Ground state of a quantum graph with one independent loop and five Dirichlet ends

The wires are FH, FI, IK, JM, IO of length 2; AB, BD, EF, HJ, JL, AO, MO of length 3; AC, BE, EG, GM, GO, HO of length 6. On each, the Hamiltonian is −d²/dx². At an end marked O, ψ = 0. At the vertices A to M, ψ is continuous and its outgoing slopes add up to zero. Bound the lowest level λ₁.

Bounds are rounded outwards (lower ones down, upper ones up), and the tabulated energies are rounded up. Gaps come from the printed bounds.

The total length is 67, and cutting AC, BD, IK or JL would isolate a part from O, so rearrangement onto an interval with one free end gives λ₁ ≥ π²/17956 ≥ 0.000549.

The torsion function w solves −w″ = 1. Its vertex values, named after the vertices, obey Σ(own − neighbour's)/ℓ = Σℓ/2, summed over a vertex's wires, of lengths ℓ:

5A − 2B − C = 36
−2A + 5B − 2D − E = 36
−A + C = 18
−2B + 2D = 9
−B + 4E − 2F − G = 45
−2E + 8F − 3H − 3I = 21
−E + 3G − M = 54
−3F + 6H − 2J = 33
−F + 3I − K = 6
−2H + 7J − 2L − 3M = 24
−I + K = 2
−2J + 2L = 9
−G − 3J + 6M = 33

So (A, B, C, D, E, F, G, H, I, J, K, L, M) = (25923, 37050, 35787, 39516, 34644, 24336, 28194, 23604, 14360, 25266, 15456, 27732, 20346)/548.

wire | ℓ | w, with x from the first end | maximum | ∫w | ∫w²
AB | 3 | 25923/548 + 4531x/548 − x²/2 | 67.61 at B | 174.62 | 10267.6
AC | 6 | 25923/548 + 6x − x²/2 | 65.30 at C | 355.83 | 21275.1
BD | 3 | 18525/274 + 3x − x²/2 | 72.11 at D | 211.83 | 14962.5
BE | 6 | 18525/274 + 1243x/548 − x²/2 | 70.18 at x = 1243/548 | 410.49 | 28103.5
EF | 3 | 8661/137 − 1307x/274 − x²/2 | 63.22 at E | 163.69 | 9020.4
EG | 6 | 8661/137 + 569x/548 − x²/2 | 63.76 at x = 569/548 | 362.00 | 21921.2
FH | 2 | 6084/137 + 91x/274 − x²/2 | 44.46 at x = 91/274 | 88.15 | 3885.4
FI | 2 | 6084/137 − 1110x/137 − x²/2 | 44.41 at F | 71.28 | 2595.7
GM | 6 | 14097/274 + 84x/137 − x²/2 | 51.64 at x = 84/137 | 283.73 | 13530.5
HJ | 3 | 5901/137 + 344x/137 − x²/2 | 46.23 at x = 344/137 | 136.02 | 6169.6
IK | 2 | 3590/137 + 2x − x²/2 | 28.20 at K | 55.08 | 1517.4
JL | 3 | 12633/274 + 3x − x²/2 | 50.61 at L | 147.32 | 7239.6
JM | 2 | 12633/274 − 478x/137 − x²/2 | 46.11 at J | 83.90 | 3533.1
AO | 3 | 25923/548 − 7819x/548 − x²/2 | 47.30 at A | 73.21 | 2346.2
GO | 6 | 14097/274 − 3055x/548 − x²/2 | 51.45 at G | 172.35 | 6284.9
HO | 6 | 5901/137 − 1145x/274 − x²/2 | 43.07 at H | 147.22 | 4550.7
IO | 2 | 3590/137 − 1658x/137 − x²/2 | 26.20 at I | 26.87 | 475.5
MO | 3 | 10173/274 − 1490x/137 − x²/2 | 37.13 at M | 57.94 | 1464.0

For a positive function, the least value of −w″/w is a lower bound (Barta), so λ₁ ≥ 1/max w ≥ 0.01386. As a trial state, w gives λ₁ ≤ ∫w/∫w² ≈ 3022/159143, at most 0.01899.

Grounding one more vertex (ψ = 0 there) gives a lowest level of at most λ₂. The new torsion function peaks at 52.81 for A, 44.97 for B, 60.46 for C, 51.77 for D, 99/2 for E, 58.00 for F, 61.62 for G, 63.35 for H, 66.69 for I, 2525/38 for J, 69.65 for K, 69.29 for L and 67.14 for M. With B grounded it has A = 27/2, C = 63/2, D = 9/2, E = 135153/3526, F = 117507/3526, G = 73464/1763, H = 5847/164, I = 145715/7052, J = 71346/1763, K = 159819/7052, L = 158559/3526, M = 115227/3526 and peaks at L, so Barta gives λ₂ ≥ 0.0222.

With more digits, the energy of w is 3021.514/159142.8 ≈ 0.0189862, and its variance is 67/159142.8 − 0.0189862² ≈ 6.053×10⁻⁵. Temple's bound is 0.0189862 − 6.053×10⁻⁵/(0.0222 − 0.0189862), so λ₁ ≥ 0.00015, no better than Barta's 0.01386. Each further step solves −v″ = w and replaces w by v. The table gives its energy and variance, and Temple's bound both with λ₂ ≥ 0.0222 and with λ₂ ≥ 0.0322, which an exact count of levels proves.

step | upper | variance | lower, with 0.0222 | with 0.0322 | smaller gap/upper | time so far
1 | 0.018987 | 6.05×10⁻⁵ | 0.00015 | 0.01440 | 24% | <1 ms
2 | 0.01842 | 2.88×10⁻⁶ | 0.01765 | 0.01821 | 1.1% | 3 ms
3 | 0.018301 | 7.6×10⁻⁷ | 0.018106 | 0.018246 | 0.30% | 5 ms
4 | 0.0182651 | 2.3×10⁻⁷ | 0.018206 | 0.018248 | 0.094% | 9 ms